Lowest level of an octomino with hard, attractive and free walls

A B · ·
C D · ·
E F G H

In the union of these 8 unit squares, a particle has the energy ∫|∇ψ|² + ∮αψ², so that ∂ψ/∂n + αψ = 0 on the boundary. Here α = 0 (free, or Neumann) along the right of BD; α = −0.5 along the left of ACE and the top of AB; and α = ∞ (hard, ψ = 0) on every other wall. Bound the lowest eigenvalue λ, in the continuum, and decide its sign. How does λ respond to a change of one wall?

Bounds are rounded outwards (lower ones down, upper ones up). Gaps come from the printed numbers.

Along a straight run of squares, the energy per unit probability is at least the lowest level of an interval with the same length and end coefficients.

direction | runs | length | α at the ends | level ≥
along x | AB, CD | 2 | −0.5, 0 | −0.3599
along x | EFGH | 4 | −0.5, ∞ | −0.2293
along y | ACE, BDF | 3 | −0.5, ∞ | −0.1843
along y | G, H | 1 | ∞, ∞ | 9.8696

No square's two runs are cheaper than A's, so slicing gives λ ≥ −0.5442.

From above, try a piecewise bilinear ψ with these corner values:

19 12 10  ·  ·
11  7  6  ·  ·
 5  3  0  0  0
 0  0  0  0  0

Summed over A to H, ∫|∇ψ|² = (444 + 136 + 208 + 178 + 106 + 36 + 0 + 0)/6 = 554/3 and ∫ψ² = (5622 + 2824 + 1624 + 664 + 196 + 36 + 0 + 0)/36 = 5483/18. The integral of ψ² is 2014/3 where α = −0.5. So λ ≤ −2718/5483 ≤ −0.4957.

Hersch's method gives each shared edge its own number p, and adds p∫ψ² over that edge to the energy on one side and −p∫ψ² on the other, which changes nothing in total. Each square then separates into intervals with these Robin coefficients at their ends (α at walls), and λ is at least the lowest square's level. The table gives each interval's two coefficients and its ground state, with rounded constants and coordinates measured within the square, and adds up the exact levels, each rounded down.

square | x ends: ground state | y ends: ground state | level ≥
A | (−0.5, 0.327): cosh(0.597(1−x) + 0.61) | (0.629, −0.5): sinh(0.422y + 0.81) | −0.3566 − 0.1780 = −0.5346
B | (−0.327, 0): cosh(0.605(1−x)) | (0.647, −0.5): sinh(0.410y + 0.75) | −0.3660 − 0.1684 = −0.5344
C | (−0.5, 0.371): cosh(0.573(1−x) + 0.77) | (1.062, −0.629): sinh(0.454y + 0.46) | −0.3284 − 0.2058 = −0.5342
D | (−0.371, 0): cosh(0.649(1−x)) | (1.43, −0.647): sinh(0.336y + 0.24) | −0.4218 − 0.1130 = −0.5348
E | (−0.5, 0.345): cosh(0.587(1−x) + 0.67) | (∞, −1.062): sinh(0.434y) | −0.3450 − 0.1884 = −0.5334
F | (−0.345, 3.225): sin(0.935(1−x) + 0.28) | (∞, −1.43): sinh(1.19y) | 0.8744 − 1.4064 = −0.5320
G | (−3.225, 3.235): sinh(3.22(1−x) + 3.2) | (∞, ∞): sin(πy) | −10.4006 + 9.8696 = −0.5310
H | (−3.235, ∞): sinh(3.22(1−x)) | (∞, ∞): sin(πy) | −10.3993 + 9.8696 = −0.5297

Hence λ ≥ −0.5348, set by D. Subdividing tightens this. Each row below uses the optimal p on its grid for the lower bound, and Rayleigh–Ritz with piecewise biquadratic functions for the upper one. The best trial state's kinetic energy is 0.613. Graded parts grow as 1:3:5:… from both ends.

parts per side | numbers p | functions | lower | upper | gap/kinetic energy | time
1 | 9 | 32 | −0.5344 | −0.5174 | 2.8% | 8 ms
2 equal | 50 | 128 | −0.5323 | −0.5205 | 1.9% | 20 ms
4 graded | 228 | 512 | −0.5290 | −0.5233 | 0.93% | 40 ms
8 graded | 968 | 2048 | −0.5270 | −0.5244 | 0.42% | 0.1 s
16 graded | 3984 | 8192 | −0.5260 | −0.5248 | 0.20% | 0.4 s

The attraction pulls λ below zero, which the bilinear trial state is the first to prove.

With a single wall changed, the same two methods give these enclosures of λ, for each of the six walls.

wall | α | lower | upper
right of BD | 0 → ∞ | −0.1857 | −0.1855
top of AB | −0.5 → 0 | −0.0508 | −0.0480
left of ACE | −0.5 → 0 | −0.1560 | −0.1535
top of GH | ∞ → 0 | −0.5349 | −0.5348
right of H | ∞ → 0 | −0.5263 | −0.5247
bottom of EFGH | ∞ → 0 | −0.6035 | −0.6010